Matching powers in a factorization for a sech-type well in three-dimensional hyperbolic space

(a) A particle in three-dimensional hyperbolic space of curvature −1 has H = −∇² + V with V = −2 sech²r + (1/2) sech⁴r − 8 sech⁶r − sech⁸r − sech¹⁰r (ħ²/2m = 1), where r is the distance from a fixed point. E₀ is its lowest energy. Choose the factorization so as to cancel as much of V as possible. Does it give E₀ exactly?
(b) As in (a), with V = −6 sech²r + (1/2) sech⁴r − 10 sech⁶r − sech⁸r − sech¹⁰r.

Bounds are rounded outwards (lower ones down, upper ones up). Gaps and percentages come from the rounded numbers as printed.

(a) The ground state has no node, so work among radial states. Here ∇²ψ = ψ″ + 2ψ′ coth r, with weight sinh²r. Put y = sech²r ∈ (0, 1], so that y′ = −2y tanh r, tanh²r = 1 − y and V = −2y + y²/2 − 8y³ − y⁴ − y⁵.

For real W(r), integrating ‖ψ′ + Wψ‖² by parts gives H = A†A + U, with A = d/dr + W and U = V + div W − W², where div W = W′ + 2W coth r. As A†A ≥ 0, E₀ ≥ inf U, and a number lies under U if the difference can be written with no negative term. Take W = (k + by + ay²) tanh r, and cancel the coefficients in U of
  y⁵: a² − 1 = 0, take a = 1
  y⁴: −a² + 2ab − 1 = 2b − 2 = 0, so b = 1
  y³: −2ab + 2ak + b² + 5a − 8 = 2k − 4 = 0, so k = 2

With W = (2 + y + y²) tanh r,
  div W = 4 + 2y + y² + 5y³ and W² = 4 + y² − 3y³ − y⁴ − y⁵
  U = y²/2
  U = y²/2 ≥ 0
so E₀ ≥ 0, though not with equality, as U isn't constant.

It pays to cancel less. For W = (19/10 + y + y²) tanh r,
  div W = 19/5 + 19y/10 + y² + 5y³ and W² = 361/100 + 19y/100 + y² − 14y³/5 − y⁴ − y⁵
  U = 19/100 − 29y/100 + y²/2 − y³/5
  U − 7/50 = 1/20 − 29y/100 + y²/2 − y³/5 = (y − 3/8)²(7/20 − y/5) + 1/1280 + y/1600 ≥ 0
so E₀ ≥ 7/50 = 0.14.

Upper bound. The mean energy of any trial state is at least E₀. Take ψ = φ = (sech r)^(5/2), so that ψ′/φ = −(5/2) tanh r. Averaging over the normalized φ², ⟨yⁿ⁺¹⟩/⟨yⁿ⟩ = (2n + 3)/(2(n + 3)), so ⟨y⟩ = 1/2, ⟨y²⟩ = 5/16, ⟨y³⟩ = 7/32, ⟨y⁴⟩ = 21/128 and ⟨y⁵⟩ = 33/256. Then
  kinetic = ⟨25/4 − 25y/4⟩ = 25/4 − 25/8 = 25/8
  potential = ⟨−2y + y²/2 − 8y³ − y⁴ − y⁵⟩ = −1 + 5/32 − 7/4 − 21/128 − 33/256 = −739/256
and E₀ ≤ 25/8 − 739/256 = 61/256 < 0.239.

A more flexible state does better. Take ψ = (1 + 2y)φ with φ = (sech r)^(7/4), so that ψ′/φ = (−7/4 − 15y/2) tanh r. Averaging over the normalized φ², ⟨yⁿ⁺¹⟩/⟨yⁿ⟩ = (4n + 3)/(4n + 9), so ⟨y⟩ = 1/3, ⟨y²⟩ = 7/39, ⟨y³⟩ = 77/663, ⟨y⁴⟩ = 55/663, ⟨y⁵⟩ = 209/3315, ⟨y⁶⟩ = 4807/96135 and ⟨y⁷⟩ = 1311/32045. Then
  norm = ⟨1 + 4y + 4y²⟩ = 1 + 4/3 + 28/39 = 119/39
  kinetic = ⟨49/16 + 371y/16 + 30y² − 225y³/4⟩ = 49/16 + 371/48 + 70/13 − 5775/884 = 51149/5304
  potential = ⟨−2y − 15y²/2 − 14y³ − 31y⁴ − 37y⁵ − 8y⁶ − 4y⁷⟩ = −2/3 − 35/26 − 1078/663 − 1705/663 − 7733/3315 − 38456/96135 − 5244/32045 = −116731/12818
and E₀ ≤ (51149/5304 − 116731/12818)/(119/39) < 0.176.

So 0.140 ≤ E₀ ≤ 0.176, a gap of 4.3% of the binding energy (0.840 below the continuum at 1). Numerically (uncertified) E₀ ≈ 0.1603. On the same scale the lower bounds 0.000 and 0.140 miss it by 19% and 2.4%, and the upper bounds 0.239 and 0.176 by 9.4% and 1.9%.

(b) Put y = sech²r ∈ (0, 1], so that y′ = −2y tanh r, tanh²r = 1 − y and V = −6y + y²/2 − 10y³ − y⁴ − y⁵.

Take W = (k + by + ay²) tanh r, and cancel the coefficients in U of
  y⁵: a² − 1 = 0, take a = 1
  y⁴: −a² + 2ab − 1 = 2b − 2 = 0, so b = 1
  y³: −2ab + 2ak + b² + 5a − 10 = 2k − 6 = 0, so k = 3

With W = (3 + y + y²) tanh r,
  div W = 6 + 3y + y² + 5y³ and W² = 9 − 3y + y² − 5y³ − y⁴ − y⁵
  U = y²/2 − 3
  U + 3 = y²/2 ≥ 0
so E₀ ≥ −3, though not with equality, as U isn't constant.

It pays to cancel less. For W = (35/12 + y + y²) tanh r,
  div W = 35/6 + 35y/12 + y² + 5y³ and W² = 1225/144 − 385y/144 + y² − 29y³/6 − y⁴ − y⁵
  U = −385/144 − 59y/144 + y²/2 − y³/6
  U + 67/24 = 17/144 − 59y/144 + y²/2 − y³/6 = (y − 1/2)²(1/3 − y/6) + (5/144)(1 − y) ≥ 0
so E₀ ≥ −67/24 > −2.792.

Upper bound. Take ψ = φ = (sech r)^(7/2), so that ψ′/φ = −(7/2) tanh r. Averaging over the normalized φ², ⟨yⁿ⁺¹⟩/⟨yⁿ⟩ = (2n + 5)/(2(n + 4)), so ⟨y⟩ = 5/8, ⟨y²⟩ = 7/16, ⟨y³⟩ = 21/64, ⟨y⁴⟩ = 33/128 and ⟨y⁵⟩ = 429/2048. Then
  kinetic = ⟨49/4 − 49y/4⟩ = 49/4 − 245/32 = 147/32
  potential = ⟨−6y + y²/2 − 10y³ − y⁴ − y⁵⟩ = −15/4 + 7/32 − 105/32 − 33/128 − 429/2048 = −14909/2048
and E₀ ≤ 147/32 − 14909/2048 = −5501/2048 < −2.686.

A more flexible state does better. Take ψ = (1 + 3y)φ with φ = (sech r)^(5/2), so that ψ′/φ = (−5/2 − 27y/2) tanh r. Averaging over the normalized φ², ⟨yⁿ⁺¹⟩/⟨yⁿ⟩ = (2n + 3)/(2(n + 3)), so ⟨y⟩ = 1/2, ⟨y²⟩ = 5/16, ⟨y³⟩ = 7/32, ⟨y⁴⟩ = 21/128, ⟨y⁵⟩ = 33/256, ⟨y⁶⟩ = 429/4096 and ⟨y⁷⟩ = 715/8192. Then
  norm = ⟨1 + 6y + 9y²⟩ = 1 + 3 + 45/16 = 109/16
  kinetic = ⟨25/4 + 245y/4 + 459y²/4 − 729y³/4⟩ = 25/4 + 245/8 + 2295/64 − 5103/128 = 4207/128
  potential = ⟨−6y − 71y²/2 − 61y³ − 113y⁴/2 − 97y⁵ − 15y⁶ − 9y⁷⟩ = −3 − 355/32 − 427/32 − 2373/256 − 3201/256 − 6435/4096 − 6435/8192 = −422441/8192
and E₀ ≤ (4207/128 − 422441/8192)/(109/16) < −2.745.

So −2.792 ≤ E₀ ≤ −2.745, a gap of 1.3% of the binding energy (3.76 below the continuum at 1). Numerically (uncertified) E₀ ≈ −2.7647. On the same scale the lower bounds −3.000 and −2.792 miss it by 6.3% and 0.73%, and the upper bounds −2.686 and −2.745 by 2.1% and 0.52%.